Three qubits, and two modes with anisotropic coupling

With Pauli matrices X, Y, Z and untruncated oscillators a and b, in units of a's quantum,
H = Z₁ + Z₂ + Z₃ + a†a + 0.5b†b + [(0.3(X₁ + X₂ + X₃) − 0.15i(Y₁ + Y₂ + Y₃))a† + h.c.] + [(0.6(X₁ − X₃) − 0.3i(Y₁ − Y₃))b† + h.c.].
Bound the ground energy E from below, by sums of squares and by constraints on the ground state's moments.

Bounds are rounded outwards (lower ones down, upper ones up). Gaps and percentages come from the printed numbers, unless stated otherwise.

H is real and commutes with Z₁Z₂Z₃(−1)^(a†a + b†b) and the relabelling (3 → 1, 1 → 3, b → −b). A Ritz state with up to 22 quanta gives E ≤ −4.2396922, which is S ≈ 1.24 below the uncoupled level at −3.000. Dropping the squares A†A with A = 0.3(X₁ + X₂ + X₃) − 0.15i(Y₁ + Y₂ + Y₃) + a and 0.5A†A with A = 1.2(X₁ − X₃) − 0.6i(Y₁ − Y₃) + b leaves −2.1375 + 0.19(Z₁ + Z₃) + 0.91Z₂ − 0.18(X₁X₂ + X₂X₃) − 0.045(Y₁Y₂ + Y₂Y₃) + 1.26X₁X₃ + 0.315Y₁Y₃, so E ≥ −4.6225, a gap of 0.31 S.

Any other squares A†A may be dropped too, if what remains acts on the qubits alone. Letting A combine a, a†, b, b† and qubit operators of the same symmetry gives −4.3236, closing 78% of that gap. Further terms in A, the best pair first, with the runners-up in brackets:
Z₁Z₃b and Z₁Z₃b†: −4.2493, 97% closed (in their place, the pair with Z₁Z₂Z₃b would reach about −4.2501 and that with Y₁Y₃b −4.2533).

Pruned and rounded, such a certificate is H = R + Σ Qᵢⱼvᵢ†vⱼ, with Q positive semidefinite and given by its lower triangle:
v = (X₁ + X₃, i(Y₁ + Y₃), X₂, iY₂, a, a†),
Q = [0.256; −0.097, 0.038; −0.163, 0.05, 0.481; 0.18, −0.057, −0.467, 0.458; 0.33, −0.14, 0.25, −0.2, 0.993; −0.03, 0.01, 0.05, −0.05, 0, 0.007].
v = (X₁ − X₃, i(Y₁ − Y₃), X₁Z₃ − Z₁X₃, i(Y₁Z₃ − Z₁Y₃), b, b†, Z₁Z₃b, Z₁Z₃b†),
Q = [0.374; −0.157, 0.146; 0.032, −0.101, 0.146; −0.012, 0.032, −0.157, 0.374; 0.3, −0.127, 0.023, 0, 0.242; 0, 0.023, −0.023, 0, 0, 0.008; 0, 0.023, −0.127, 0.3, 0.007, 0, 0.242; 0, −0.023, 0.023, 0, 0, −0.007, 0, 0.008].
Expanding reproduces H's terms with oscillators, here up to adjoints and relabelling:
X₁a: 0.33 − 0.03 = 0.3
iY₁a: 0.14 + 0.01 = 0.15
X₂a: 0.25 + 0.05 = 0.3
iY₂a: 0.2 − 0.05 = 0.15
X₁b: 0.3 + 0.3 = 0.6
iY₁b: 0.127 + 0.023 + 0.127 + 0.023 = 0.3
a†a: 0.993 + 0.007 = 1
b†b: 0.242 + 0.008 + 0.242 + 0.008 = 0.5
X₁Z₃b: 0.023 − 0.023 + 0.023 − 0.023 = 0
Z₁Z₃b†b: 2·0.007 − 2·0.007 = 0
What remains is R = −3.63 + 0.05(Z₁ + Z₃) + 0.066Z₂ + 0.326(X₁X₂ + X₂X₃) + 0.114(Y₁Y₂ + Y₂Y₃) + 0.58X₁X₃ + 0.46Y₁Y₃ − 0.438Z₁Z₃, whose lowest eigenvalue gives E ≥ −4.298. This short version closes 85% of the first gap.

Allowing every A that is linear in the oscillators is the same as minimizing ⟨H⟩ over moments of degree 2 with all ⟨A†A⟩ ≥ 0, and gives −4.2492. An eigenstate also has ⟨[H, O]⟩ = 0, which that optimum violates. Of the most violated cases, these four gain most, with shares from unrounded bounds:
[H, X₁b] = −0.6 − 0.3Z₁ + 0.6X₁X₃ − 0.3iX₁Y₃ − 0.5X₁b + 2iY₁b + 0.3(Z₁ab − Z₁a†b) + 0.6(Z₁b² − Z₁b†b) has the mean 0.059. Imposed alone, it closes 29% of what is left.
[H, X₁Z₂b] = −0.6Z₂ − 0.3Z₁Z₂ + 0.6X₁Z₂X₃ − 0.3iX₁Z₂Y₃ − 0.5X₁Z₂b + 2iY₁Z₂b − 0.3(X₁X₂ab − X₁X₂a†b − Z₁Z₂ab + Z₁Z₂a†b) − 0.6i(X₁Y₂ab + X₁Y₂a†b) + 0.6(Z₁Z₂b² − Z₁Z₂b†b) has the mean −0.058. Imposed alone, it closes 29% of what is left.
[H, X₁Z₃b] = −0.6Z₃ − 0.3(X₁X₃ + Z₁Z₃) + 0.6iX₁Y₃ − 0.5X₁Z₃b + 2iY₁Z₃b − 0.3(X₁X₃ab − X₁X₃a†b − Z₁Z₃ab + Z₁Z₃a†b) − 0.6i(X₁Y₃ab + X₁Y₃a†b) + 0.6(X₁X₃b² − X₁X₃b†b + Z₁Z₃b² − Z₁Z₃b†b) + 1.2i(X₁Y₃b² + X₁Y₃b†b) has the mean −0.021. Imposed alone, it closes 2.6% of what is left.
[H, X₁Z₂Z₃b] = −0.6Z₂Z₃ − 0.3(X₁Z₂X₃ + Z₁Z₂Z₃) + 0.6iX₁Z₂Y₃ − 0.5X₁Z₂Z₃b + 2iY₁Z₂Z₃b − 0.3(X₁X₂Z₃ab − X₁X₂Z₃a†b + X₁Z₂X₃ab − X₁Z₂X₃a†b − Z₁Z₂Z₃ab + Z₁Z₂Z₃a†b) − 0.6i(X₁Y₂Z₃ab + X₁Y₂Z₃a†b + X₁Z₂Y₃ab + X₁Z₂Y₃a†b) + 0.6(X₁Z₂X₃b² − X₁Z₂X₃b†b + Z₁Z₂Z₃b² − Z₁Z₂Z₃b†b) + 1.2i(X₁Z₂Y₃b² + X₁Z₂Y₃b†b) has the mean 0.021. Imposed alone, it closes 2.5% of what is left.
A ground state has ⟨O†[H, O]⟩ ≥ 0 as well, since O cannot lower its energy. The cases that limit the fourth moments are
O = a²: ⟨0.6(X₁a†²a + X₂a†²a + X₃a†²a) − 0.3i(Y₁a†²a + Y₂a†²a + Y₃a†²a) + 2a†²a²⟩ ≤ 0.
O = ab: ⟨0.6(X₁a†b†a − X₃a†b†a) − 0.3i(Y₁a†b†a − Y₃a†b†a) + 0.3(X₁a†b†b + X₂a†b†b + X₃a†b†b) − 0.15i(Y₁a†b†b + Y₂a†b†b + Y₃a†b†b) + 1.5a†b†ab⟩ ≤ 0.
O = b²: ⟨1.2(X₁b†²b − X₃b†²b) − 0.6i(Y₁b†²b − Y₃b†²b) + b†²b²⟩ ≤ 0.

In the table O runs over the products whose commutator fits the degree, and ⟨Oᵢ†[H, Oⱼ]⟩ is a positive matrix.
constraints | moments | lower bound | gap/S | time
degree 2: squares | 137 | −4.2492 | 0.0077 | 70 ms
and [H, O] | 137 | −4.2433 | 0.0029 | 90 ms
and O†[H, O] | 137 | −4.2433 | 0.0029 | 0.3 s
degree 4: squares alone | 595 | −4.2492 | 0.0077 | 2 s
and O†[H, O] for O = a², ab, b² | 595 | −4.24014 | 3.6e-4 | 2 s
and [H, O] | 595 | −4.239785 | 7.5e-5 | 3 s
and O†[H, O] | 595 | −4.2397005* | 6.7e-6 | 40 s
*Proved, but the solver was too inaccurate to tell whether these constraints give more.
Squares of degree 4 alone gain nothing, as their quartic terms cannot cancel. The solver's residuals are bounded with the ground state's ‖aᵏψ‖ ≤ 1.35ᵏ and ‖bᵏψ‖ ≤ 3.6ᵏ, which follow from taking those powers for O. Maximizing ⟨H⟩ under the last row's constraints gives E ≤ −4.239678 with no trial state.

With ⟨H⟩ held below the Ritz bound, the sixth row encloses these moments of the equal mixture of ground states:
moment | first row's optimum (uncertified) | proved
⟨Z₁⟩ | −0.337 | [−0.339, −0.336]
⟨Z₂⟩ | −0.994 | [−0.9944, −0.9942]
⟨X₁a⟩ | 0.002 | [0.0021, 0.0023]
⟨iY₁a⟩ | −0.005 | [−0.0069, −0.0067]
⟨X₂a⟩ | −0.054 | [−0.0542, −0.0541]
⟨iY₂a⟩ | 0.052 | [0.0519, 0.0520]
⟨X₁b⟩ | −2.108 | [−2.117, −2.112]
⟨iY₁b⟩ | −0.037 | [−0.024, −0.020]
⟨a²⟩ | 0.021 | [0.0206, 0.0208]